How much charge puts NH⁷⁺'s 3dδ level at −32/9?

An electron in ℝ³ has H = −½Δ − λ(7/r_A + 1/r_B) in atomic units, with A and B fixed 1.5 apart. 3dδ is the lowest level with axial angular momentum 2. We enclose the coupling λ at which its energy is −32/9.

Bounds are rounded outwards (lower ones down, upper ones up), and the denominator ⟨P·WP⟩ is rounded down. Gaps come from the printed bounds.

Put ξ = (r_A+r_B)/1.5, η = (r_B−r_A)/1.5 and ψ = (x+iy)²e^(−2ξ)P(ξ,η), with AB along z. Times 2r_Ar_B, the equation becomes LP = λWP, with W = 12ξ + 9η ≥ 3 and
LP = −(ξ²−1)(P_ξξ − 4P_ξ) − 6ξ(P_ξ − 2P) − (1−η²)(P_ηη − 4P) + 6ηP_η.
L is symmetric for the weight [(ξ²−1)(1−η²)]²e^(−4ξ), under which ξ and η are independent, with ⟨ξ⟩ = 235/124, ⟨ξ²⟩ = 953/248, ⟨η²⟩ = 1/7, ⟨η⁴⟩ = 1/21, ⟨η⁶⟩ = 5/231, ⟨η⁸⟩ = 5/429 and ⟨η¹⁰⟩ = 1/143.

λ is the lowest eigenvalue of this problem, and Temple's bound needs a floor ρ under the second. The values of 1/λ are the eigenvalues of the attraction relative to −½Δ + 32/9. For one charge Z they are (3/8)Z times 1/3 (once), 1/4, 1/5, …, from hydrogen's levels at m = 2. By Weyl's inequality, the sum's second is at most A's second plus B's first. So 1/λ₂ ≤ (21/8)(1/4) + (3/8)(1/3), and ρ = 32/25 will do. Adding the two top ones already gives λ ≥ 1.

L acts as
L(1) = 4 + 12ξ − 4η²,
L(η) = 10η + 12ξη − 4η³,
L(η²) = −2 + 18η² + 12ξη² − 4η⁴,
L(η³) = −6η + 28η³ + 12ξη³ − 4η⁵,
so P = 1 + 2η + 2η² + η³ has LP = 12ξ + 14η + 24ξη + 32η² + 24ξη² + 20η³ + 12ξη³ − 8η⁴ − 4η⁵ and WP = 12ξ + 9η + 24ξη + 18η² + 24ξη² + 18η³ + 12ξη³ + 9η⁴.
Then ⟨P·LP⟩/⟨P·WP⟩ ≈ 71.5649/68.0963, the mean, is between 1.0509 and 1.051, so λ ≤ 1.051. The residual f = LP − 1.05WP is
−0.6ξ + 4.55η − 1.2ξη + 13.1η² − 1.2ξη² + 1.1η³ − 0.6ξη³ − 17.45η⁴ − 4η⁵.
Averaged over η, f² is about 4.507 − 3.550ξ + 0.9164ξ², and its exact coefficients give ⟨f²⟩ ≤ 1.31. The variance is at most ⟨f²/W⟩/⟨P·WP⟩, and W ≥ 3 puts that under 1.31/(3×68.0963) ≤ 0.00642. Temple's bound, mean − variance/(ρ − mean), is λ ≥ 1.0509 − 0.00642/(32/25 − 1.051) ≥ 1.022.

Goerisch's device recovers what W ≥ 3 wastes: for any polynomial w, ⟨f²/W⟩ ≤ 2⟨fw⟩ − ⟨Ww²⟩ + ⟨(f−Ww)²⟩/3. From 0.437 at w = 0, the best w of degrees (0,1) in ξ and η gives 0.272 (λ ≥ 1.0334), (1,2) gives 0.200 (λ ≥ 1.0380), (1,4) gives 0.0668 (λ ≥ 1.0466), (2,6) gives 0.0596 (λ ≥ 1.0470) and (4,8) gives 0.0587 (λ ≥ 1.0471).

At w = 0, dropping any term but the 1 from 1 + 2η + 2η² + η³ leaves only λ ≤ 1.14 without 2η, only λ ≤ 1.10 without 2η² and [0.91, 1.06] without η³.

Lehmann's method maximizes Temple's bound over all P of given degrees in ξ and η, still with ρ = 32/25. The small w has the same degrees as P, and the large w, which the gap refers to, one more in ξ and two more in η. Each row raises whichever degree turns out to help more.
degrees | λ ≥ (small w) | λ ≥ (large w) | λ ≤ | gap/λ | time
(0,0) | none | 0.848 | 1.151 | 29% | 1 ms
(0,1) | 0.879 | 1.023 | 1.069 | 4.4% | 2 ms
(0,2) | 1.0188 | 1.0432 | 1.0520 | 0.84% | 3 ms
(0,3) | 1.0411 | 1.0479 | 1.0498 | 0.18% | 4 ms
(0,4) | 1.04475 | 1.04870 | 1.04965 | 0.091% | 5 ms
(1,4) | 1.04889 | 1.04922 | 1.04935 | 0.012% | 20 ms
(1,5) | 1.049090 | 1.049281 | 1.049339 | 0.0055% | 20 ms
(2,5) | 1.0492972 | 1.0493223 | 1.0493305 | 0.00078% | 50 ms
(3,5) | 1.0493169 | 1.0493267 | 1.0493300 | 0.00031% | 0.1 s

By scaling, charges 7 and 1 at the distance 1.5λ have the energy (−32/9)/λ². By the virial theorem, distance times energy falls as they part, so NH⁷⁺ at 1.5 has 3dδ above (−32/9)/1.049326 ≥ −3.389.